A local energy with a node for a well with an algebraic tail on the half-line

(a) A particle on the half-line x > 0, with ψ(0) = 0, has H = −d²/dx² + V with V = −8/(1 + x²) (ħ²/2m = 1). E₀ < E₁ < … are its levels. Bound the excited level E₁.
(b) As in (a), with V = −12/(1 + x²).
(c) As in (a), with V = −36/(1 + x²).

Bounds are rounded outwards (lower ones down, upper ones up). Gaps and percentages come from the rounded numbers as printed.

(a) Writing ψ = xf(x) makes f a radial function in 3 dimensions, with ∇²f = f″ + 2f′/x and weight x². Put y = 1/(1 + x²) ∈ (0, 1], so that y′ = −2xy², x² = 1/y − 1 and V = −8y.

Let ξ = P exp(−∫W dx) have one node in x > 0. States that vanish at ξ's node form a subspace of codimension one, on which Barta's argument works on each side, so E₁ ≥ inf U with U = Hξ/ξ = V + div W − W² + (2WP′ − ∇²P)/P and div W = W′ + 2W/x. W is chosen to cancel the pole, and primes mean d/dx.

Take P = y − 1/2 and W = xy. Then
  2WP′ − ∇²P = 12y³ − 6y² = 12y²(y − 1/2)
  V + div W − W² = 3y² − 8y
  U = 15y² − 8y
  U + 16/15 = 16/15 − 8y + 15y² = 15(y − 4/15)² ≥ 0
so E₁ ≥ −16/15 > −1.07.

Upper bound. The eigenvalues of H on any two-dimensional subspace, its Ritz values, lie above E₀ and E₁ in turn. Take φ = y^(4/5) and the orthogonal χ = (y − 1/16)φ. Matrix elements are taken as (g, Hh) = ∫(g′h′ + Vgh). Averaging over the normalized φ², ⟨yⁿ⁺¹⟩/⟨yⁿ⟩ = (10n + 1)/(2(5n + 8)), so ⟨y⟩ = 1/16, ⟨y²⟩ = 11/416, ⟨y³⟩ = 77/4992 and ⟨y⁴⟩ = 2387/229632. Then
  (φ, Hφ) = ⟨−136y/25 − 64y²/25⟩ = −17/50 − 22/325 = −53/130
  (φ, Hχ) = ⟨17y/50 − 52y²/25 − 144y³/25⟩ = 17/800 − 11/200 − 231/2600 = −51/416
  (χ, Hχ) = ⟨−17y/800 + 27y²/100 + 142y³/25 − 324y⁴/25⟩ = −17/12800 + 297/41600 + 5467/62400 − 64449/478400 = −18965/459264
  ‖χ‖² = ⟨1/256 − y/8 + y²⟩ = 1/256 − 1/128 + 11/416 = 75/3328
The Ritz values solve (E + 53/130)(E + 3793/2070) = 867/1300, so E₀ ≤ −3014/2691 − √((19169/26910)² + 867/1300) < −2.20 and E₁ ≤ −3014/2691 + √((19169/26910)² + 867/1300) < −0.03.

So −1.07 ≤ E₁ ≤ −0.03, a gap of 49% of the spacing E₁ − E₀ (2.13). Numerically (uncertified) E₁ ≈ −0.328. On the same scale the lower bound misses it by 35%, and the upper by 14%.

(b) Put y = 1/(1 + x²) ∈ (0, 1], so that y′ = −2xy², x² = 1/y − 1 and V = −12y.

Take P = y − 2/3 and W = 5xy/2. Then
  2WP′ − ∇²P = 18y³ − 12y² = 18y²(y − 2/3)
  V + div W − W² = 45y²/4 − 63y/4
  U = 117y²/4 − 63y/4
  U + 17/8 = 17/8 − 63y/4 + 117y²/4 = (117/4)(y − 7/26)² + 1/208 ≥ 0
so E₁ ≥ −17/8 > −2.13.

Take P = y − 1/2 and W = x(29y/12 − 17y²/6). Then
  2WP′ − ∇²P = −35y²/3 + 29y³ − 34y⁴/3 = (70y²/3 − 34y³/3)(y − 1/2)
  V + div W − W² = −2221y/144 + 3917y²/144 − 595y³/18 + 289y⁴/36
  U = −2221y/144 + 7277y²/144 − 799y³/18 + 289y⁴/36
  U + 36/25 = (y − 1/5)²[(1 − y)(663/20 − 289y/36) + 317/12800] + (7267/12800)(y − 29/65)² ≥ 0
so E₁ ≥ −36/25 = −1.44.

Upper bound. Take φ = y and the orthogonal χ = (y − 1/4)φ. Averaging over the normalized φ², ⟨yⁿ⁺¹⟩/⟨yⁿ⟩ = (2n + 1)/(2(n + 2)), so ⟨y⟩ = 1/4, ⟨y²⟩ = 1/8, ⟨y³⟩ = 5/64 and ⟨y⁴⟩ = 7/128. Then
  (φ, Hφ) = ⟨−8y − 4y²⟩ = −2 − 1/2 = −5/2
  (φ, Hχ) = ⟨2y − 3y² − 8y³⟩ = 1/2 − 3/8 − 5/8 = −1/2
  (χ, Hχ) = ⟨−y/2 + 7y²/4 + 8y³ − 16y⁴⟩ = −1/8 + 7/32 + 5/8 − 7/8 = −5/32
  ‖χ‖² = ⟨1/16 − y/2 + y²⟩ = 1/16 − 1/8 + 1/8 = 1/16
The Ritz values solve (E + 5/2)(E + 5/2) = 4, so E₀ ≤ −9/2 = −4.5 and E₁ ≤ −1/2 = −0.5.

So −1.44 ≤ E₁ ≤ −0.50, a gap of 25% of the spacing E₁ − E₀ (3.70). Numerically (uncertified) E₁ ≈ −0.973. On the same scale the lower bounds −2.13 and −1.44 miss it by 31% and 13%, and the upper by 13%.

(c) Put y = 1/(1 + x²) ∈ (0, 1], so that y′ = −2xy², x² = 1/y − 1 and V = −36y.

Take P = y − 3/4 and W = 4xy. Then
  2WP′ − ∇²P = 24y³ − 18y² = 24y²(y − 3/4)
  V + div W − W² = 24y² − 48y
  U = 48y² − 48y
  U + 12 = 12 − 48y + 48y² = 48(y − 1/2)² ≥ 0
so E₁ ≥ −12.

Upper bound. Take φ = y^(7/3) and the orthogonal χ = (y − 19/28)φ. Averaging over the normalized φ², ⟨yⁿ⁺¹⟩/⟨yⁿ⟩ = (6n + 19)/(2(3n + 14)), so ⟨y⟩ = 19/28, ⟨y²⟩ = 475/952, ⟨y³⟩ = 2945/7616 and ⟨y⁴⟩ = 108965/350336. Then
  (φ, Hφ) = ⟨−128y/9 − 196y²/9⟩ = −608/63 − 3325/306 = −4883/238
  (φ, Hχ) = ⟨608y/63 + 89y²/9 − 280y³/9⟩ = 2888/441 + 42275/8568 − 14725/1224 = −456/833
  (χ, Hχ) = ⟨−2888y/441 − 95y²/28 + 152y³/3 − 400y⁴/9⟩ = −13718/3087 − 45125/26656 + 55955/2856 − 2724125/197064 = −1579869/4291616
  ‖χ‖² = ⟨361/784 − 19y/14 + y²⟩ = 361/784 − 361/392 + 475/952 = 513/13328
The Ritz values solve (E + 4883/238)(E + 9239/966) = 19456/2499, so E₀ ≤ −35285/2346 − √((44966/8211)² + 19456/2499) < −21.18 and E₁ ≤ −35285/2346 + √((44966/8211)² + 19456/2499) < −8.89.

So −12.00 ≤ E₁ ≤ −8.89, a gap of 26% of the spacing E₁ − E₀ (11.8). Numerically (uncertified) E₁ ≈ −9.487. On the same scale the lower bound misses it by 21%, and the upper by 5.1%.